Exact dimer ground states of a spin-(½, ½, 1, 1) chain with two dimers per cell

Each cell n ∈ ℤ has spins aₙ, bₙ, cₙ and dₙ of lengths ½, ½, 1 and 1 (ħ = 1), in that order. With Tₙ = aₙ + bₙ and Uₙ = cₙ + dₙ,

H = D + λV, D = Σₙ [0.5 Tₙ² + 0.5 Uₙ²], V = Σₙ [dₙ·Uₙ₊₁ + bₙ·Uₙ].

Singlets on these dimers have energy 0. Bracket the range −λ₋ ≤ λ ≤ λ₊ in which no state is lower.

Bounds are rounded outwards (lower ones down, upper ones up), but values after ≈ are rounded to the nearest. Percentages come from the printed bounds.

If C is a spin, or a sum of spins, outside a dimer of total spin T, and has length at most ℓ, then −r T²/2 ≤ C·T ≤ ℓ T²/2, with r = 1 for ℓ = ½ and ℓ + 1 otherwise, the triplet being the worst case. H ≥ 0 as long as each dimer's term in D pays for its terms in λV.

For λ > 0, the terms of V, grouped by dimer, obey (dₙ₋₁ + bₙ)·Uₙ ≥ −(5/2) Uₙ²/2, so λ₊ ≥ 2/5. H is also the sum of the translates of

0.5 T₂² + (1/12) U₁² + (5/12) U₂² + λ[d₁·U₂ + b₂·U₂],

which on c₁…d₂ first turns negative at |λ| = 0.6730 for total spin 0, 0.4955 for 1, 0.7172 for 2 and 1.1979 for 3 (and no sooner for any other), so λ₊ ≥ 0.495.

Any state with ⟨λV⟩ < 0 wins once |λ| > ⟨D⟩/|⟨V⟩|. Trial states that gained little or nothing are left out. As a product state that repeats every two cells, couple d₁ + b₂ (spin 3/2) with c₂ to total spin ½, pointing up, so that ⟨d₁·c₂⟩ = −5/3, ⟨b₂·c₂⟩ = −5/6, ⟨dᶻ₁⟩ = 5/9, ⟨bᶻ₂⟩ = 5/18 and ⟨cᶻ₂⟩ = −1/3; likewise d₂ + b₃ with c₃, pointing down; point a₁ up and a₂ down. Per cell this has ⟨D⟩ = 151/54 and ⟨V⟩ = −80/27, so λ₊ ≤ 151/160 ≈ 0.9438. The best state of a finite run, with singlets elsewhere, gives λ₊ ≤ 0.8042 on c₁…d₂ (total spin 1) and 0.7705 on a₁…d₂ (1). Matrix-product states of bond dimension χ give λ₊ ≤ 1.1859/1.6733 ≤ 0.7088 (χ = 4), 0.8707/1.3688 ≤ 0.6362 (χ = 8) and 0.7691/1.2512 ≤ 0.6147 (χ = 16). Sharing each term among its copies in a cluster, equally or optimally, gives these lower bounds on λ₊:

best cluster tried of each length | equal shares | optimized | short of 0.6147 by | time
d₁…d₂ | 0.459 | 0.459 | 25% | 0.03 s
c₁…d₂ | 0.438 | 0.495 | 19% | 0.04 s
c₁…a₃ | 0.438 | 0.495 | 19% | 0.06 s
a₁…d₂ | 0.460 | 0.504 | 18% | 0.2 s
d₁…d₃ | 0.459 | 0.571 | 7.1% | 1 s
d₁…a₄ | 0.459 | 0.571 | 7.1% | 5 s

So 0.571 ≤ λ₊ ≤ 0.6147. The lower bound comes from the row d₁…d₃, and the upper from the state with χ = 16, by separate certificates that are not printed.

For λ < 0, the terms of −V, grouped by dimer, obey −(dₙ₋₁ + bₙ)·Uₙ ≥ −(3/2) Uₙ²/2, so λ₋ ≥ 2/3. H is also the sum of the translates of

0.5 T₂² + 0.5 U₂² + λ[d₁·U₂ + b₂·U₂],

which on d₁…d₂ first turns negative at |λ| = 3.7400 for total spin 1, 0.8119 for 2, 1.1128 for 3 and 1.3333 for 4 (and no sooner for any other), so λ₋ ≥ 0.811.

As a product state that repeats every cell, couple b₁ + c₁ (spin 3/2) with a₁ to total spin 1, pointing up, so that ⟨a₁·b₁⟩ = −5/12, ⟨a₁·c₁⟩ = −5/6, ⟨bᶻ₁⟩ = 5/12, ⟨cᶻ₁⟩ = 5/6 and ⟨aᶻ₁⟩ = −1/4; point d₁ up. Per cell this has ⟨D⟩ = 19/6 and ⟨V⟩ = 11/4, so λ₋ ≤ 38/33 ≈ 1.1515. Finite runs give λ₋ ≤ 1.0744 on c₁…d₂ (total spin 1) and 1.0376 on a₁…d₂ (1). Matrix-product states give λ₋ ≤ 2.1084/2.0469 ≤ 1.0301 (χ = 4), 1.4142/1.5015 ≤ 0.9419 (χ = 8), 0.77234/0.87115 ≤ 0.8866 (χ = 16) and 0.75129/0.84941 ≤ 0.8845 (χ = 32). Clusters give these lower bounds on λ₋:

best cluster tried of each length | equal shares | optimized | short of 0.8845 by | time
d₁…d₂ | 0.811 | 0.811 | 8.3% | 0.03 s
d₁…a₃ | 0.811 | 0.811 | 8.3% | 0.03 s
d₁…b₃ | 0.760 | 0.811 | 8.3% | 0.05 s
a₁…d₂ | 0.619 | 0.820 | 7.3% | 0.1 s
d₁…d₃ | 0.811 | 0.837 | 5.4% | 1 s
d₁…a₄ | 0.811 | 0.837 | 5.4% | 5 s

So 0.837 ≤ λ₋ ≤ 0.8845. The lower bound comes from the row d₁…d₃, and the upper from the state with χ = 32, by separate certificates that are not printed.